Keeping one direction of a positive remainder for a cosh-type well on the line

(a) A particle on the line has H = −d²/dx² + V with V = (1/2) cosh²x (ħ²/2m = 1). E₀ is its lowest energy. Compare V with a solvable potential, then improve that bound by the Cauchy–Schwarz inequality.
(b) As in (a), with V = cosh²x.
(c) As in (a), with V = 2 cosh²x.

Bounds are rounded outwards (lower ones down, upper ones up). Percentages come from the rounded numbers as printed.

(a) The ground state has no node, so work among even states. Put y = sech²x ∈ (0, 1], so that y′ = −2y tanh x, tanh²x = 1 − y and V = 1/(2y).

With the Pöschl–Teller potential V₀ = −35y/4, H₀ has levels eₙ = −(5/2 − 2n)² for n < 5/4, and a continuum from 0. It has φ = (sech x)^(5/2) at energy e₀ = −25/4 and a gap Δ = 6 above it. The remainder P = V − V₀ − 25/6 is nonnegative,
  y(V − V₀ − 25/6) = 1/2 − 25y/6 + 35y²/4 = (35/4)(y − 5/21)² + 1/252 ≥ 0
and dropping it gives E₀ ≥ −25/4 + 25/6 = −25/12.

Keep instead P ≥ |Pφ⟩⟨Pφ|/⟨P⟩ and H₀ ≥ e₀ + Δ(1 − |φ⟩⟨φ|). Their sum exceeds e₀ by at least the lower eigenvalue δ of a 2 × 2 matrix on the span of φ and Pφ, with trace Δ + ⟨P²⟩/⟨P⟩ and determinant Δ⟨P⟩. Averaging over the normalized φ², ⟨yⁿ⁺¹⟩/⟨yⁿ⟩ = (2n + 5)/(2(n + 3)), so ⟨1/y²⟩ = 8/3, ⟨1/y⟩ = 4/3, ⟨y⟩ = 5/6 and ⟨y²⟩ = 35/48. Then
  ⟨P⟩ = ⟨1/(2y) − 25/6 + 35y/4⟩ = 2/3 − 25/6 + 175/24 = 91/24
  ⟨P²⟩ = ⟨1/(4y²) − 25/(6y) + 235/9 − 875y/12 + 1225y²/16⟩ = 2/3 − 50/9 + 235/9 − 4375/72 + 42875/768 = 4169/256
  trace = 6 + (4169/256)/(91/24) = 29979/2912 and determinant = 91/4
so E₀ ≥ −25/12 + δ = −25/12 + 29979/5824 − √((29979/5824)² − 91/4) > 1.128. From above, φ itself gives E₀ ≤ −25/12 + 91/24 = 41/24 < 1.709.

Take ψ = (1 − y/2)φ with φ = sech²x, so that ψ′/φ = (2y − 2) tanh x. Averaging over the normalized φ², ⟨yⁿ⁺¹⟩/⟨yⁿ⟩ = 2(n + 2)/(2n + 5), so ⟨1/y⟩ = 3/2, ⟨y⟩ = 4/5, ⟨y²⟩ = 24/35 and ⟨y³⟩ = 64/105. Then
  norm = ⟨1 − y + y²/4⟩ = 1 − 4/5 + 6/35 = 13/35
  kinetic = ⟨4 − 12y + 12y² − 4y³⟩ = 4 − 48/5 + 288/35 − 256/105 = 4/21
  potential = ⟨1/(2y) − 1/2 + y/8⟩ = 3/4 − 1/2 + 1/10 = 7/20
and E₀ ≤ (4/21 + 7/20)/(13/35) = 227/156 < 1.456.

So 1.128 ≤ E₀ ≤ 1.456, a gap of 36% of the zero-point energy (0.909). Numerically (uncertified) E₀ ≈ 1.4091. On the same scale the lower bounds −2.084 and 1.128 miss it by 384% and 31%, and the upper bounds 1.709 and 1.456 by 33% and 5.2%. The projection recovers 92% of what dropping P lost.

(b) Put y = sech²x ∈ (0, 1], so that y′ = −2y tanh x, tanh²x = 1 − y and V = 1/y.

With the Pöschl–Teller potential V₀ = −12y, H₀ has levels eₙ = −(3 − 2n)² for n < 3/2, and a continuum from 0. It has φ = sech³x at energy e₀ = −9 and a gap Δ = 8 above it. The remainder P = V − V₀ − 55/8 is nonnegative,
  y(V − V₀ − 55/8) = 1 − 55y/8 + 12y² = 12(y − 55/192)² + 47/3072 ≥ 0
and dropping it gives E₀ ≥ −9 + 55/8 = −17/8.

Averaging over the normalized φ², ⟨yⁿ⁺¹⟩/⟨yⁿ⟩ = 2(n + 3)/(2n + 7), so ⟨1/y²⟩ = 15/8, ⟨1/y⟩ = 5/4, ⟨y⟩ = 6/7 and ⟨y²⟩ = 16/21. Then
  ⟨P⟩ = ⟨1/y − 55/8 + 12y⟩ = 5/4 − 55/8 + 72/7 = 261/56
  ⟨P²⟩ = ⟨1/y² − 55/(4y) + 4561/64 − 165y + 144y²⟩ = 15/8 − 275/16 + 4561/64 − 990/7 + 768/7 = 10859/448
  trace = 8 + (10859/448)/(261/56) = 27563/2088 and determinant = 261/7
so E₀ ≥ −17/8 + δ = −17/8 + 27563/4176 − √((27563/4176)² − 261/7) > 1.969. From above, φ itself gives E₀ ≤ −17/8 + 261/56 = 71/28 < 2.536.

Take ψ = (1 − y/2)φ with φ = (sech x)^(5/2), so that ψ′/φ = (9y/4 − 5/2) tanh x. Averaging over the normalized φ², ⟨yⁿ⁺¹⟩/⟨yⁿ⟩ = (2n + 5)/(2(n + 3)), so ⟨1/y⟩ = 4/3, ⟨y⟩ = 5/6, ⟨y²⟩ = 35/48 and ⟨y³⟩ = 21/32. Then
  norm = ⟨1 − y + y²/4⟩ = 1 − 5/6 + 35/192 = 67/192
  kinetic = ⟨25/4 − 35y/2 + 261y²/16 − 81y³/16⟩ = 25/4 − 175/12 + 3045/256 − 1701/512 = 367/1536
  potential = ⟨1/y − 1 + y/4⟩ = 4/3 − 1 + 5/24 = 13/24
and E₀ ≤ (367/1536 + 13/24)/(67/192) = 1199/536 < 2.237.

So 1.969 ≤ E₀ ≤ 2.237, a gap of 22% of the zero-point energy (1.21). Numerically (uncertified) E₀ ≈ 2.2114. On the same scale the lower bounds −2.125 and 1.969 miss it by 358% and 20%, and the upper bounds 2.536 and 2.237 by 27% and 2.1%. The projection recovers 94% of what dropping P lost.

(c) Put y = sech²x ∈ (0, 1], so that y′ = −2y tanh x, tanh²x = 1 − y and V = 2/y.

With the Pöschl–Teller potential V₀ = −12y, H₀ has levels eₙ = −(3 − 2n)² for n < 3/2, and a continuum from 0. It has φ = sech³x at energy e₀ = −9 and a gap Δ = 8 above it. The remainder P = V − V₀ − 39/4 is nonnegative,
  y(V − V₀ − 39/4) = 2 − 39y/4 + 12y² = 12(y − 13/32)² + 5/256 ≥ 0
and dropping it gives E₀ ≥ −9 + 39/4 = 3/4.

Averaging over the normalized φ², ⟨yⁿ⁺¹⟩/⟨yⁿ⟩ = 2(n + 3)/(2n + 7), so ⟨1/y²⟩ = 15/8, ⟨1/y⟩ = 5/4, ⟨y⟩ = 6/7 and ⟨y²⟩ = 16/21. Then
  ⟨P⟩ = ⟨2/y − 39/4 + 12y⟩ = 5/2 − 39/4 + 72/7 = 85/28
  ⟨P²⟩ = ⟨4/y² − 39/y + 2289/16 − 234y + 144y²⟩ = 15/2 − 195/4 + 2289/16 − 1404/7 + 768/7 = 1227/112
  trace = 8 + (1227/112)/(85/28) = 3947/340 and determinant = 170/7
so E₀ ≥ 3/4 + δ = 3/4 + 3947/680 − √((3947/680)² − 170/7) > 3.487. From above, φ itself gives E₀ ≤ 3/4 + 85/28 = 53/14 < 3.786.

Take ψ = (1 − y/2)φ with φ = sech³x, so that ψ′/φ = (5y/2 − 3) tanh x. With ⟨y³⟩ = 160/231 as well,
  norm = ⟨1 − y + y²/4⟩ = 1 − 6/7 + 4/21 = 1/3
  kinetic = ⟨9 − 24y + 85y²/4 − 25y³/4⟩ = 9 − 144/7 + 340/21 − 1000/231 = 67/231
  potential = ⟨2/y − 2 + y/2⟩ = 5/2 − 2 + 3/7 = 13/14
and E₀ ≤ (67/231 + 13/14)/(1/3) = 563/154 < 3.656.

So 3.487 ≤ E₀ ≤ 3.656, a gap of 10% of the zero-point energy (1.63). Numerically (uncertified) E₀ ≈ 3.6338. On the same scale the lower bounds 0.750 and 3.487 miss it by 177% and 9.0%, and the upper bounds 3.786 and 3.656 by 9.3% and 1.4%. The projection recovers 95% of what dropping P lost.